Is there a gap in a four-state chain with the moves 10 ↔ 23 ↔ 32 and 11 ↔ 30?

Each site of an infinite chain has the states |0⟩, |1⟩, |2⟩, |3⟩, and H = Σhᵢ, where hᵢ acts on 2 consecutive sites as P₁ + P₂, with orthogonal projectors on
P₁: |10⟩ − 2|23⟩ + 2|32⟩
P₂: 2|11⟩ − |30⟩
Bound Δ, the infimum of the positive spectrum over all finite defects and domain walls between zero-energy states.

All bounds are rounded outwards (lower ones down, upper ones up). The percentage width comes from the printed bounds.

The moves conserve the count N(1) − N(2) + 2N(3). Up to period 3, the repeating patterns on which no term acts are 0, 2, 3, 02, 12, 13, 002, 012, 022, 122 and 133.

Upper bounds. H maps a finite defect in such patterns only to other shapes and positions of it, and any positive level among these is at least Δ (z is the Bloch phase per step, tried at ±1). A search of hundreds of defects for low levels gave these examples:
- …333 0 222… and …333 11 222… form a closed class, which stays in place. On it 5H = [[1,−2], [−2,4]]. Here there is 1 zero mode, and the next level is 1.
- …333 01 222…, …333 111 222… and …333 130 222… form a closed class, which stays in place. On it 5H = [[1,−2,0], [−2,8,−2], [0,−2,1]]. Here there is 1 zero mode, and the next level is 1/5.
- …222 3 222… and …222 10 222… form a closed class, which travels in steps of 1. On it 9H = [[8−4z−4z⁻¹,−2+2z⁻¹], [−2+2z,1]]. At z = 1 there is 1 zero mode, and the next level is 1/9.
- …222 1113 000… reaches more than 1000 shapes. Keeping 3, 10, 40, 200, 1000 of them, always adding the narrowest neighbour (widths up to 4, 5, 7, 12, 22), and minimizing ⟨H²⟩/⟨H⟩, which ignores zero modes, gives Δ ≤ 0.870, 0.282, 0.107, 0.0993, 0.0982.

On 3 sites, h₁+h₂ splits the strings on which it acts into connected classes:
010 023 032 (and 1 more with this spectrum): [[1,−2,2], [−2,4,−4], [2,−4,4]]/9, eigenvalues 0 (×2), 1
011 030 (and 3 more with this spectrum): [[4,−2], [−2,1]]/5, eigenvalues 0, 1
100 211 230 320 (and 1 more with this spectrum): [[5,0,−10,10], [0,36,−18,0], [−10,−18,29,−20], [10,0,−20,20]]/45, characteristic polynomial x²(45x² − 90x + 41), eigenvalues 0 (×2), (15 − 2√5)/15, (15 + 2√5)/15
102 210 223 232 322 (and 1 more with this spectrum): [[1,0,0,−2,2], [0,1,−2,2,0], [0,−2,4,−4,0], [−2,2,−4,8,−4], [2,0,0,−4,4]]/9, eigenvalues 0 (×3), 5/9, 13/9
111 130 301: [[8,−2,−2], [−2,1,0], [−2,0,1]]/5, eigenvalues 0, 1/5, 9/5

Lower bounds. Let εₘ be the least nonzero level of m consecutive terms with open ends. Terms more than 1 apart commute, so their products are ≥ 0, and ‖h‖ ≤ 1. Squaring the block and adding its translates, as Knabe did, then gives Δ ≥ (mεₘ − 1)/(m − 1), which no length below makes positive. More flexibly, a semidefinite program makes Σᵢⱼhᵢhⱼ/(m − |i − j|) − γΣhᵢ/m + Y⊗1 − 1⊗Y ≥ 0 on the block, where Y acts on the excited states of m − 1 terms, within each class of strings that they connect. Over all translates Y cancels and only distant products are missing, so H² ≥ γH and Δ ≥ γ.
m | largest matrix | εₘ ≥ | in the class of | unknowns in Y | γ | seconds
2 | 5 | 1/5 | 111 | 2 | fails (≈ −0.60) | 0.02
3 | 13 | 0.1462 | 1001 | 21 | fails (≈ −0.037) | 0.06
4 | 25 | 0.1223 | 11111 | 177 | 0.0596 | 0.9
5 | 63 | 0.1056 | 111111 | 1404 | 0.0596 | 4
6 | 129 | 0.0952 | 1111111 | – | not run | 1

What mattered at m = 5. Each version of that inequality is limited by a worst block state (uncertified), whose products at distance 0, 1, … add up to about the best γ, in units of its energy. With Y = 0 it has 1, 5, 12, 45, 37% of its energy on successive terms, whereas Y forces equal shares.
version | % of its energy in the leading parts of h | products by distance | γ
Y = 0 | P₂: 81, P₁: 19 | 1.000, −1.101, ≈0, ≈0, ≈0 | none
no products beyond distance 1 | P₂: 100 | 1.000, −1.190 | none
full | P₂: 100 | 1.0000, −1.0691, 0.1288, ≈0, ≈0 | 0.0596

So 0.0596 ≤ Δ ≤ 0.0982, a width of 39% of the upper bound.